Ground state of a quantum graph with three independent loops and five Dirichlet ends

The wires are AB, AC, AF, BD, CE, CF, DG, EH, FG, GH, BO, DO, EO, FO, HO of length 1. On each, the Hamiltonian is −d²/dx². At an end marked O, ψ = 0. At the vertices A to H, ψ is continuous and its outgoing slopes add up to zero. Bound the lowest level λ₁.

Bounds are rounded outwards (lower ones down, upper ones up), and the tabulated energies are rounded up. Gaps come from the printed bounds.

The total length is 15, and every point has two routes to O that share no wire, so rearrangement onto an interval gives λ₁ ≥ π²/225 ≥ 0.0438.

The torsion function w solves −w″ = 1. Its vertex values, named after the vertices, obey Σ(own − neighbour's)/ℓ = Σℓ/2, summed over a vertex's wires, of lengths ℓ:

6A − 2B − 2C − 2F = 3
−2A + 6B − 2D = 3
−2A + 6C − 2E − 2F = 3
−2B + 6D − 2G = 3
−2C + 6E − 2H = 3
−A − C + 4F − G = 2
−2D − 2F + 6G − 2H = 3
−2E − 2G + 6H = 3

So (A, B, C, D, E, F, G, H) = (436, 306, 436, 293, 306, 377, 384, 293)/126.

wire | ℓ | w, with x from the first end | maximum | ∫w | ∫w²
AB | 1 | 218/63 − 67x/126 − x²/2 | 3.460 at A | 109/36 | 9.26
AC | 1 | 218/63 + x/2 − x²/2 | 3.585 at x = 1/2 | 3.544 | 12.56
AF | 1 | 218/63 + 2x/63 − x²/2 | 3.461 at x = 2/63 | 139/42 | 10.97
BD | 1 | 17/7 + 25x/63 − x²/2 | 2.507 at x = 25/63 | 2.460 | 6.06
CE | 1 | 218/63 − 67x/126 − x²/2 | 3.460 at C | 109/36 | 9.26
CF | 1 | 218/63 + 2x/63 − x²/2 | 3.461 at x = 2/63 | 139/42 | 10.97
DG | 1 | 293/126 + 11x/9 − x²/2 | 64/21 at G | 2.770 | 7.72
EH | 1 | 17/7 + 25x/63 − x²/2 | 2.507 at x = 25/63 | 2.460 | 6.06
FG | 1 | 377/126 + 5x/9 − x²/2 | 3.146 at x = 5/9 | 3.103 | 9.63
GH | 1 | 64/21 − 2x/9 − x²/2 | 64/21 at G | 2.770 | 7.72
BO | 1 | 17/7 − 27x/14 − x²/2 | 17/7 at B | 1.298 | 2.18
DO | 1 | 293/126 − 115x/63 − x²/2 | 2.325 at D | 1.246 | 2.00
EO | 1 | 17/7 − 27x/14 − x²/2 | 17/7 at E | 1.298 | 2.18
FO | 1 | 377/126 − 157x/63 − x²/2 | 2.992 at F | 1.579 | 3.24
HO | 1 | 293/126 − 115x/63 − x²/2 | 2.325 at H | 1.246 | 2.00

For a positive function, the least value of −w″/w is a lower bound (Barta), so λ₁ ≥ 1/max w ≥ 0.2789. As a trial state, w gives λ₁ ≤ ∫w/∫w² ≈ 36.45/101.8, at most 0.3581.

Grounding one more vertex (ψ = 0 there) gives a lowest level of at most λ₂. The new torsion function peaks at 2.041 for A, 2.667 for B, 2.041 for C, 2.950 for D, 2.667 for E, 13/8 for F, 2.569 for G and 2.950 for H. With F grounded it has A = 3/2, B = 3/2, C = 3/2, D = 3/2, E = 3/2, G = 3/2, H = 3/2 and peaks on AB, on AC, on BD, on CE, on DG, on EH and on GH, so Barta gives λ₂ ≥ 0.615.

With more digits, the energy of w is 36.448/101.80 ≈ 0.35804, and its variance is 15/101.80 − 0.35804² ≈ 0.01916. Temple's bound is 0.35804 − 0.01916/(0.615 − 0.35804), so λ₁ ≥ 0.2834, above Barta's 0.2789. Each further step solves −v″ = w and replaces w by v. The table gives its energy and variance, and Temple's bound both with λ₂ ≥ 0.615 and with λ₂ ≥ 1.24, which an exact count of levels proves.

step | upper | variance | lower, with 0.615 | with 1.24 | smaller gap/upper | time so far
1 | 0.35805 | 0.01916 | 0.2834 | 0.3363 | 6.1% | <1 ms
2 | 0.353941 | 0.0002168 | 0.35311 | 0.35369 | 0.071% | 2 ms
3 | 0.353757 | 1.35×10⁻⁵ | 0.353705 | 0.353741 | 0.0045% | 4 ms
4 | 0.35374367 | 1.012×10⁻⁶ | 0.3537397 | 0.3537425 | 0.00033% | 7 ms